Is there a gap in a qubit chain with the moves 001 ↔ 100 and 011 ↔ 110?

Each site of an infinite chain has the states |0⟩, |1⟩, and H = Σhᵢ, where hᵢ acts on 3 consecutive sites as 2P₁ + P₂ + (1/2)P₃, with orthogonal projectors on
P₁: 2|001⟩ − 3|100⟩
P₂: |011⟩ − |110⟩
P₃: |111⟩
Bound Δ, the infimum of the positive spectrum over all finite defects and domain walls between zero-energy states.

All bounds are rounded outwards (lower ones down, upper ones up). The percentage width comes from the printed bounds, as does the percentage after “at least”, which is rounded down.

The moves conserve the count N(1). Up to period 3, the repeating patterns on which no term acts are 0 and 01.

Upper bounds. H maps a finite defect in such patterns only to other shapes and positions of it, and any positive level among these is at least Δ (z is the Bloch phase per step, tried at ±1). A search of hundreds of defects for low levels gave these examples:
- …0101 1 1010… only hops, in steps of 2. On it 2H = 3 − z − z⁻¹. At z = 1 this is 1/2.
- …000 1 000… only hops, in steps of 2. On it 13H = 26 − 12z − 12z⁻¹. At z = 1 this is 2/13.

On 4 sites, h₁+h₂ splits the strings on which it acts into connected classes:
0001 0100 (and 1 more with this spectrum): [[8,−12], [−12,18]]/13, eigenvalues 0, 2
0011 0110 1001 1100: [[29,−13,−24,0], [−13,26,0,−13], [−24,0,52,−24], [0,−13,−24,49]]/26, characteristic polynomial 676x⁴ − 4056x³ + 7367x² − 4256x + 100, eigenvalues 0.0245, 1.21, 1.55, 3.21
0111 1101 (and 1 more with this spectrum): [[2,−1], [−1,1]]/2, characteristic polynomial 4x² − 6x + 1, eigenvalues (3 − √5)/4, (3 + √5)/4
1111: 1

On 5 sites, h₁+h₂+h₃ has these classes:
00001 00100 10000 (and 1 more with this spectrum): [[8,−12,0], [−12,26,−12], [0,−12,18]]/13, eigenvalues 0, 14/13, 38/13
00010 01000: [[8,−12], [−12,18]]/13, eigenvalues 0, 2
00011 00110 01001 01100 10010 11000: [[29,−13,−24,0,0,0], [−13,42,0,−13,−24,0], [−24,0,52,−24,0,0], [0,−13,−24,62,0,−13], [0,−24,0,0,52,−24], [0,0,0,−13,−24,49]]/26, eigenvalues 0.0246, 0.744, 1.60, 2, …
00111 01101 10011 10110 11001 11100: [[42,−13,−24,0,0,0], [−13,26,0,0,−13,0], [−24,0,65,−13,−24,0], [0,0,−13,26,0,−13], [0,−13,−24,0,65,−24], [0,0,0,−13,−24,62]]/26, eigenvalues 0.187, 0.785, 1.48, 1.72, …
01011 01110 11010: [[1,−1,0], [−1,3,−1], [0,−1,1]]/2, characteristic polynomial (2x − 1)(4x² − 8x + 1), eigenvalues (2 − √3)/2, 1/2, (2 + √3)/2
01111 11011 11110: [[3,−1,0], [−1,2,−1], [0,−1,3]]/2, eigenvalues 1/2, 3/2, 2
10111 11101: [[2,−1], [−1,2]]/2, eigenvalues 1/2, 3/2
11111: 3/2

Lower bounds. Let εₘ be the least nonzero level of m consecutive terms with open ends. Terms more than 2 apart commute, so their products are ≥ 0, and ‖h‖ ≤ 2. Squaring the block and adding its translates, as Knabe did, then gives Δ ≥ (mεₘ − 2² × 2)/(m − 2), which no length below makes positive. More flexibly, a semidefinite program makes Σᵢⱼhᵢhⱼ/(m − |i − j|) − γΣhᵢ/m + Y⊗1 − 1⊗Y ≥ 0 on the block, where Y acts on the excited states of m − 1 terms, within each class of strings that they connect. Over all translates Y cancels and only distant products are missing, so H² ≥ γH and Δ ≥ γ.
m | largest matrix | εₘ ≥ | in the class of | unknowns in Y | γ | seconds
3 | 6 | 0.0246 | 00011 | 19 | 0.0149 | 0.05
4 | 9 | 0.0249 | 000011 | 65 | 0.110 | 0.07
5 | 18 | 0.0242 | 0000011 | 217 | 0.134 | 0.2
6 | 36 | 0.0235 | 00000011 | 741 | 0.139 | 0.4
7 | 60 | 0.0230 | 000000011 | 2547 | 0.143 | 5
8 | 100 | 0.0225 | 0000000011 | – | not run | 0.1
9 | 200 | 0.0222 | 00000000011 | – | not run | 0.2

What mattered at m = 6. Each version of that inequality is limited by a worst block state (uncertified), whose products at distance 0, 1, … add up to about the best γ, in units of its energy. With Y = 0 it has 6, 11, 14, 28, 17, 24% of its energy on successive terms, whereas Y forces equal shares.
version | % of its energy in the leading parts of h | products by distance | γ
Y = 0 | P₁: 45, P₃: 38, P₂: 17 | 1.263, −0.775, −0.692, 0.006, 0.019, 0.0001 | none
no products beyond distance 2 | P₁: 55, P₂: 24, P₃: 21 | 1.447, −0.528, −0.811 | 0.108
full | P₁: 64, P₂: 22, P₃: 14 | 1.566, −0.333, −1.105, 0.006, 0.005, 0.001 | 0.139

So 0.143 ≤ Δ ≤ 2/13, a width of 7.1% of the upper bound. The level ε₉ ≤ 0.0223, with <1, 1, 1, 2, 4, 11, 13, 46, 22% of its energy on successive terms, lies at least 84% below Δ: the ends put it inside the bulk gap.